Weighted cluster bounds for the extended Hubbard model on the martini lattice at n = 1

Spin-½ electrons move on an infinite two-dimensional lattice with sites A, B, C and D in each cell. Each cell's bonds, with the far end's cell offset in brackets, are of two types:
  α (spokes): A–B, C–A(1,0), D–A(0,1)
  β (triangles): B–C, B–D, C–D
Each site has three bonds.

  H = Σ_bonds [−t T_ij + V q_i q_j] + Σ_sites (U/2) q_i²,

with T_ij = Σ_σ (c†_iσ c_jσ + h.c.) and q_i = n_i − 1. Here t = 1, V = 0.5 and U = 5. There is n = 1 electron per site, and e is the ground-state energy per site. How well do clusters of 2 to 8 sites bound e from below?

Bounds are rounded outwards (lower ones down, upper ones up). Unless stated otherwise, gaps and percentages come from the printed numbers.

Single bonds. Sharing each site's terms equally among its bonds writes H as a sum of two-site operators h.
  α, 3 per cell (1 = A, 2 = B): h = −T_12 + 0.5 q_1 q_2 + (5/6)(q_1² + q_2²). Its covalent and even ionic singlets form [[0, −2], [−2, 7/6]]. With N = 0 to 4 electrons the lowest levels are 13/6, −1/6, −1.5, −1/6 and 13/6.
  β, 3 per cell (1 = B, 2 = C): the same h as α.
The minima add, so e ≥ [3 × (−1.5) + 3 × (−1.5)]/4 = −2.2500.

Upper bounds come from trial states. Uncorrelated sites, filled at random so as to minimize just the on-site terms, have energy 0. A Hartree–Fock state in a tripled cell (local spins up to 0.39, hardly any net spin) gives e ≤ −0.5406. Separate strips holding 17/18 of the bonds, in matrix-product states of bond dimension 120, give e ≤ −0.5926. A gap is the distance from a lower bound to −0.5926, relative to the energy 0.5926 gained over the uncorrelated sites.

Anderson's clusters. Averaging a ground state over the lattice's symmetries keeps its energy and gives equivalent terms equal means. The equivalent sites are B ~ C ~ D. So if a cluster operator h has the same total coefficient, for each type of term, as one cell of H − μ Σ q_i, then 4e = ⟨h⟩, which is at least the lowest level λ of h over all sectors of particle number and Sᶻ. Each bound has its own best μ, and a cluster's means refer to a mixture of the lowest states of h with the right density. The table gives the lower bound on e when each total is shared equally, and when the shares are optimized. Sites are named by position, so B10 is site B of cell (1,0).
row | sites | shape | bonds | largest sector | equal weights | optimized | gap | seconds
(a) | A00 B00 C00 | path | 1α 1β | 9 | −1.4210 | −1.3321 | 125% | <0.1
(b) | A00 B00 C00 D00 | triangle, one dangling site | 1α 3β | 36 | −1.3930 | −1.0121 | 71% | <0.1
(c) | A00 B00 C00 D00 A01 | triangle, two dangling sites | 2α 3β | 100 | −1.1038 | −0.9945 | 68% | 0.1
(d) | A00 B00 C00 D00 A01 A10 | triangle, three dangling sites | 3α 3β | 400 | −0.9820 | −0.9820 | 66% | 0.1
(e) | B00 C00 D00 A01 B01 C01 D01 | two triangles | 2α 6β | 1225 | −0.9718 | −0.8433 | 42% | 1
(f) | A00 B00 C00 D00 A01 B01 A10 | triangle, four dangling sites | 4α 3β | 1225 | −0.9201 | −0.8279 | 40% | 2
(g) | B01 C01 D01 B10 C10 D10 A11 B11 | two triangles, one dangling site | 3α 6β | 4900 | −0.8205 | −0.7389 | 25% | 5
(h) | A01 B01 C01 D01 A02 D10 A11 B11 | triangle, five dangling sites | 5α 3β | 4900 | −0.8976 | −0.7367 | 24% | 6
At equal size, optimized (f) beats (e) and (h) beats (g) despite having fewer bonds.

Number the sites as listed, from 1. Row (a) has bonds α 12, β 23. Its optimized weights, at μ = 0, round to
  h = −3 T_12 − 3 T_23 + 2.5 q_1² + 8.14 q_2² − 0.64 q_3² + 1.5 q_1 q_2 + 1.5 q_2 q_3.
With 0, 1, 2, … electrons the lowest levels are about 13.00, 0.10, −5.10, −5.328, −5.10, 0.10, 13.00. The proved minimum gives e ≥ −5.3281/4 ≥ −1.3321.

Row (b) has bonds α 12, β 23 24 34. Its optimized weights, at μ = −0.08, round to
  h = −3 T_12 − 2.86(T_23 + T_24)/2 − 0.14 T_34 + 2.5 q_1² + 7.39 q_2² + 0.11(q_3² + q_4²)/2 + 1.5 q_1 q_2 + 1.58(q_2 q_3 + q_2 q_4)/2 − 0.08 q_3 q_4 + 0.08 q_1 + 0.42 q_2 − 0.18(q_3 + q_4)/2.
The levels are about 12.68, 1.07, −3.74, −4.050, −4.051, −4.036, −4.046, 0.99, 13.32. The proved minimum gives e ≥ −4.0511/4 ≥ −1.0128. A separate certificate, not shown, has less rounded coefficients, and its own minimum over all particle numbers gives −1.0121.

Row (c) has bonds α 12 45, β 23 24 34. Its optimized weights, at μ = −0.1, round to
  h = −3(T_12 + T_45)/2 − 1.49(T_23 + T_34)/2 − 1.51 T_24 + 2.5(q_1² + q_5²)/2 + 7.54(q_2² + q_4²)/2 − 0.04 q_3² + 1.5(q_1 q_2 + q_4 q_5)/2 + 0.69(q_2 q_3 + q_3 q_4)/2 + 0.81 q_2 q_4 + 0.1(q_1 + q_5)/2 + 0.32(q_2 + q_4)/2 − 0.02 q_3.
The levels are about 12.60, 5.02, −0.35, −2.44, −3.984, −3.978, −3.969, −2.09, 0.16, 5.66, 13.40. The proved minimum gives e ≥ −3.9841/4 ≥ −0.9961. A separate certificate with less rounded coefficients gives −0.9945.

Row (h) has bonds α 12 37 45 67 78, β 23 24 34. In its certificate, at μ = 0.41, h is the sum over rows of the coefficient times the average of the operators.
operators | equal share | mean at equal shares (uncertified) | optimized coefficient, rounded
T_ij on α bonds, total −3:
  T_12, T_45 | 2/5 | 1.21 | −0.36
  T_37 | 1/5 | 0.69 | −1.3
  T_67, T_78 | 2/5 | 1.01 | −1.34
T_ij on β bonds, total −3:
  T_23, T_34 | 2/3 | 0.95 | −2.1
  T_24 | 1/3 | 0.66 | −0.9
q_i² on A, total 2.5:
  q_1², q_5² | 2/3 | 0.20 | 0.15
  q_7² | 1/3 | 0.28 | 2.35
q_i² on B, C and D, total 7.5:
  q_2², q_4² | 2/5 | 0.32 | 3.65
  q_3² | 1/5 | 0.31 | 3.54
  q_6², q_8² | 2/5 | 0.12 | 0.31
q_i q_j on α bonds, total 1.5:
  q_1 q_2, q_4 q_5 | 2/5 | −0.13 | 0.98
  q_3 q_7 | 1/5 | −0.06 | 0.6
  q_6 q_7, q_7 q_8 | 2/5 | −0.10 | −0.08
q_i q_j on β bonds, total 1.5:
  q_2 q_3, q_3 q_4 | 2/3 | −0.10 | 1.51
  q_2 q_4 | 1/3 | −0.06 | −0.01
q_i on A, total −0.41:
  q_1, q_5 | 2/3 | 0.04 | 0
  q_7 | 1/3 | −0.03 | −0.41
q_i on B, C and D, total −1.23:
  q_2, q_4 | 2/5 | −0.01 | −0.72
  q_3 | 1/5 | −0.05 | −0.35
  q_6, q_8 | 2/5 | 0.02 | −0.16
The levels are about 14.64, 7.43, 2.60, −0.31, −2.07, −2.53, −2.73, −2.85, −2.946, −2.948, −2.945, −2.73, −2.40, −0.93, 1.82, 5.10, 11.36. The proved minimum gives e ≥ −2.9481/4 ≥ −0.7371. A separate certificate with less rounded coefficients gives −0.7367. Equal weights let ⟨T_12⟩ exceed ⟨T_37⟩ by 0.52, and the optimum brings both to about 0.97.

Reweighting (h) gains 0.1609, or 53% of its gap at equal weights. By the unrounded bounds of separate runs, reweighting only q_i² gives 59% of that gain, only T_ij gives 13%, only q_i q_j gives 5% and only q_i gives 2%. Reweighting all but q_i² gives 18%, all but T_ij gives 81%, all but q_i q_j gives 99% and all but q_i gives 96%.

The gap 0.1441 of (h) splits among the terms of H by the difference of their uncertified means:
term | coefficient per site | mean in the bound | in the best trial state | part of the gap
T_ij on α bonds | −0.75 | 0.9661 | 0.7215 | 0.183
T_ij on β bonds | −0.75 | 0.7734 | 0.6718 | 0.076
q_i² on A | 0.625 | 0.2791 | 0.2077 | −0.045
q_i² on B, C and D | 1.875 | 0.2401 | 0.1947 | −0.085
q_i q_j on α bonds | 0.375 | −0.0860 | −0.0579 | 0.011
q_i q_j on β bonds | 0.375 | −0.0652 | −0.0557 | 0.004

Result: −0.7367 ≤ e ≤ −0.5926, a gap of 24%. The lower bound comes from the separate certificate for row (h). The best mean-field energy found, −0.5406, is too high by 0.0520 to 0.1961.